First stop band for sound in a laminate of three layers

Longitudinal waves cross an infinite laminate of period 1, obeying −(p u′)′ = λ w u with λ = (2πν)². Its layers have thicknesses d = 0.1, 0.8 and 0.1, moduli p = 10, 4 and 50, and densities w = 1.5, 5 and 8. Bound the frequencies ν₁ and ν₂ at the edges of the first gap.

Bounds are rounded outwards (lower ones down, upper ones up). Percentages come from the printed numbers, and those after “at least” are rounded down.

The edges are the two lowest antiperiodic eigenvalues λⱼ = 1/xⱼ, and by Hadamard's theorem the period's transfer matrix has (2 + tr T)/4 = Π(1 − λxⱼ). A layer with r = d/p, m = wd and φ² = λrm multiplies (u, pu′) by [[cos φ, r sin φ/φ], [−λm sin φ/φ, cos φ]]. The running product T is a power series with exact rational coefficients, shown here cut short and rounded:

through layer | r | m | T₁₁ | T₁₂ | T₂₁ | T₂₂
1 | 0.01 | 0.15 | 1 − 0.00075λ + 9.3750×10⁻⁸λ² | 0.01 − 0.0000025λ | −0.15λ + 0.0000375λ² | 1 − 0.00075λ + 9.3750×10⁻⁸λ²
2 | 0.2 | 4 | 1 − 0.43075λ + 0.030974λ² | 0.21 − 0.030819λ | −4.15λ + 0.59637λ² | 1 − 0.44075λ + 0.032310λ²
3 | 0.002 | 0.8 | 1 − 0.43985λ + 0.032514λ² | 0.212 − 0.0318692λ | −4.95λ + 0.94450λ² | 1 − 0.60955λ + 0.057363λ²

The full, unrounded product has
(2 + tr T)/4 ≈ 1 − 0.26235 λ + 0.0224692 λ² − 0.000757640 λ³ + 1.35181×10⁻⁵ λ⁴ − 1.48624×10⁻⁷ λ⁵ + …

The xⱼ are the Green's operator's eigenvalues, all positive, and Newton's identities give its traces sₙ = Σ xⱼⁿ:
s₁ = Σr Σm/4 = 0.212×4.95/4 = 0.26235
s₂ ≈ 0.26235 s₁ − 0.0224692 × 2 ≈ 0.0238891
s₃ ≈ 0.26235 s₂ − 0.0224692 s₁ + 0.000757640 × 3 ≈ 0.00264543
s₄ ≈ 0.26235 s₃ − 0.0224692 s₂ + 0.000757640 s₁ − 1.35181×10⁻⁵ × 4 ≈ 0.000301954
s₅ ≈ 0.26235 s₄ − 0.0224692 s₃ + 0.000757640 s₂ − 1.35181×10⁻⁵ s₁ + 1.48624×10⁻⁷ × 5 ≈ 3.50729×10⁻⁵

Since x₁ ≤ s₁, ν₁ ≥ 0.310 (Lyapunov, Krein). The ratio sₙ/sₙ₋₁ bounds x₁ from below, being a weighted mean of the xⱼ. Likewise the roots of (s₃ − xs₂)(s₅ − xs₄) = (s₄ − xs₃)² are Ritz values, and bound x₁ and x₂ from below. From these s₂ to s₅, x² − 0.18159x + 0.0074691 ≈ 0, so x₁ ≥ 0.11862 and x₂ ≥ 0.0629. Each leaves less of s₅ for the other: x₁⁵ + x₂⁵ ≤ s₅, with x₂ ≤ x₁, gives x₁ ≤ 0.12780 and x₂ ≤ 0.103. The exact traces confirm all four. Without rounding, in terms of ν = 1/(2π√x), and ending at other traces, against a true gap of about 0.074678 (uncertified, from the roots of 2 + tr T):

last trace | ν₁ | ν₂ | share of the gap proved
1 | ≥ 0.310 | ≥ 0.439 | none
2 | [0.404, 0.528] | ≥ 0.481 | none
3 | [0.427, 0.479] | ≥ 0.482 | 4.02%
4 | [0.438, 0.470] | [0.487, 1.291] | 22.8%
5 | [0.445, 0.463] | [0.495, 0.635] | 42.9%
6 | [0.4512, 0.4547] | [0.515, 0.541] | 80.7%
7 | [0.45259, 0.45297] | [0.5254, 0.5291] | 97.0%
8 | [0.452737, 0.452776] | [0.52714, 0.52766] | 99.6%
9 | [0.4527518, 0.4527558] | [0.527391, 0.527462] | 99.9%

Nine traces take 11 ms and forbid 0.4527558 < ν < 0.527391, a band 15% as wide as its central frequency. By their upper bounds, the two edges supply at least 47% and 34% of s₁, and 71% and 28% of s₃. The travel time is Σ√(rm) ≈ 0.0387 + 0.894 + 0.0400, so Bragg's condition gives ν ≈ 0.514, inside the gap.